SU(4) electrons at fillings 1/2, 9/10 and 11/10 of the n = 1 Landau level, in an inversion layer

Electrons with four degenerate flavours on the infinite plane are confined to the n = 1 Landau level, with ν particles per flux quantum. Lengths are in magnetic lengths ℓ, and energies in e²/ℓ. The Coulomb law is averaged over a frozen Fang–Howard profile of density ∝ z² exp(−z/0.6). The pair potential v(r) has the transform v̂(k) = (2π/k)(8 + 5.4k + 1.08k²)/(8(1 + 0.6k)³). The level's form factor is F = 1 − (1/2)x, with x = k². We bound ε, the least interaction energy per particle less the uniform mean field, over all flavour states, in this projected model.

Bounds are rounded outwards: lower ones and their terms down, and upper ones (the trial states' energies) up. Gaps and percentages come from the printed numbers.

The guiding centres Rⱼ have a structure factor s = ⟨|Σⱼ exp(ik·Rⱼ)|²⟩/N ≥ 0, averaged over angles and without the mean density's peak. Write x = k² and [f] = ∫s f exp(−x/2) dx. A particle has on average aₘ = 2ν − 2(−1)ᵐ + [Lₘ] ≥ 0 partners of relative angular momentum m, with Laguerre's Lₘ(x). Swapping a pair's flavours gives −(−1)ᵐ, so the SU(4) generators' structure factor, also nonnegative, has moments [Lₘ]′ = 15/2 − (5/4)aₘ for even m and −15/2 + (3/4)aₘ for odd m. With U = (1 − (1/2)x)² v̂/(4π), ε = ε₀ + [U]/2, where ε₀ = −½∫U exp(−x/2) dx = −0.26582, rounded down. Since s ≥ 0, any W ≤ U has [W] ≤ [U], and any Y ≥ 0 has [Y] ≥ 0. A certificate is a W whose moment the constraints bound from below. Interval arithmetic proves each inequality for all x > 0.

ν = 1/2.
W = 0.021L₀ + 0.02L₂ + 0.004L₃ = 0.045 − 0.052x + 0.032x²/2 − 0.004x³/6 ≤ U

x | 0.5 | 1 | 2.1 | 4 | 7 | 9.9 | 15
U | 0.2127 | 0.0552 | 0.0003 | 0.0679 | 0.2544 | 0.4592 | 0.8377
W | 0.0229 | 0.0083 | 0.0002 | 0.0503 | 0.2363 | 0.4515 | 0.6150

So [W] = 0.074 − 0.09ν + 0.021a₀ + 0.02a₂ + 0.004a₃, and ε ≥ −0.26582 + 0.01450 = −0.25132.

ν = 9/10.
W = 0.0100775L₀ + 0.01019L₂ + 0.00013L₅ = 0.0203975 − 0.02103x + 0.01149x²/2 − 0.0013x³/6 + 0.00065x⁴/24 − 0.00013x⁵/120 ≤ U
Y = 0.00001L₀ ≥ 0

x | 0.5 | 1 | 2 | 2.2 | 4 | 8.8 | 16.7
U | 0.2127 | 0.0552 | 0 | 0.0011 | 0.0679 | 0.3801 | 0.9662
W | 0.0113 | 0.0049 | −0.00002 | 0.0002 | 0.0202 | 0.2378 | 0.9617
Y | 0.00001 | 0.00001 | 0.00001 | 0.00001 | 0.00001 | 0.00001 | 0.00001

So [W] − [Y]′ = 0.0402 − 0.040795ν + 0.01009a₀ + 0.01019a₂ + 0.00013a₅, and ε ≥ −0.26582 + 0.00174 = −0.26408.

ν = 11/10. No short certificate was found that gains much.

Upper bounds come from Hartree–Fock states with full flavours and one partly filled. Uniform occupation f of a flavour gives its particles fε₀.

State | ν = 1/2 | ν = 9/10 | ν = 11/10
uniform occupation | −0.1329 | −0.2392 | −0.2440
stripes | −0.2259 (period 5.1) | −0.2532 (period 7.1) | −0.2555 (period 7.1)
triangular Wigner crystal | −0.2255 | −0.2565 (of holes) | −0.2582
triangular crystal of 2-particle bubbles | −0.2297 | −0.2484 (of holes) | −0.2515
triangular crystal of 3-particle bubbles | −0.2269 | – | –

Optimized lower bounds follow, first from the pair constraints up to a given m, and last with one group of them left out.

Constraints | ν = 1/2 | ν = 9/10 | ν = 11/10 | Time
s ≥ 0 alone | −0.2659 | −0.2659 | −0.2659 | –
m ≤ 1 | −0.2659 | −0.2659 | −0.2659 | 0.1 s
m ≤ 3 | −0.2511 | −0.2649 | −0.2659 | 0.1 s
m ≤ 5 | −0.2511 | −0.2641 | −0.2659 | 0.1 s
m ≤ 7 | −0.2511 | −0.2641 | −0.2659 | 0.1 s
m ≤ 11 | −0.2511 | −0.2641 | −0.2659 | 0.3 s
m ≤ 15 | −0.2510 | −0.2641 | −0.2659 | 0.5 s
m ≤ 19 | −0.2510 | −0.2641 | −0.2659 | 0.5 s
m ≤ 18 without aₘ ≥ 0 | −0.2659 | −0.2659 | −0.2659 | –
m ≤ 19 without the flavour channel | −0.2510 | −0.2641 | −0.2659 | –

With gaps relative to the best trial energy:
At ν = 1/2, −0.2510 ≤ ε ≤ −0.2297 (9.3%); at maximal polarization, the pair constraints of the one partly filled flavour give ε ≥ −0.2507.
At ν = 9/10, −0.26408 ≤ ε ≤ −0.2565 (3.0%); at maximal polarization, the pair constraints of the one partly filled flavour give ε ≥ −0.2572.
At ν = 11/10, −0.2659 ≤ ε ≤ −0.2582 (3.0%); at maximal polarization, the pair constraints of the one partly filled flavour give ε ≥ −0.2587.

The first amplitudes at the relaxations' optima are uncertified, and 0 means under 0.0005. They're left out for ν = 11/10.

m | 0 | 1 | 2 | 3 | 4 | 5 | 6 | 7
pseudopotential Vₘ | 0.436 | 0.350 | 0.327 | 0.274 | 0.241 | 0.217 | 0.199 | 0.185
ν = 1/2: aₘ with pair constraints | 0 | 1.39 | 0 | 0 | 0.20 | 5.50 | 0 | 1.08
in the best trial state | 0 | 1.45 | 0 | 1.64 | 0 | 2.28 | 0 | 2.47
ν = 9/10: aₘ with pair constraints | 0 | 3.54 | 0 | 2.24 | 3.18 | 0 | 1.21 | 5.82
in the best trial state | 0 | 3.56 | 0 | 3.56 | 0 | 3.56 | 0 | 3.56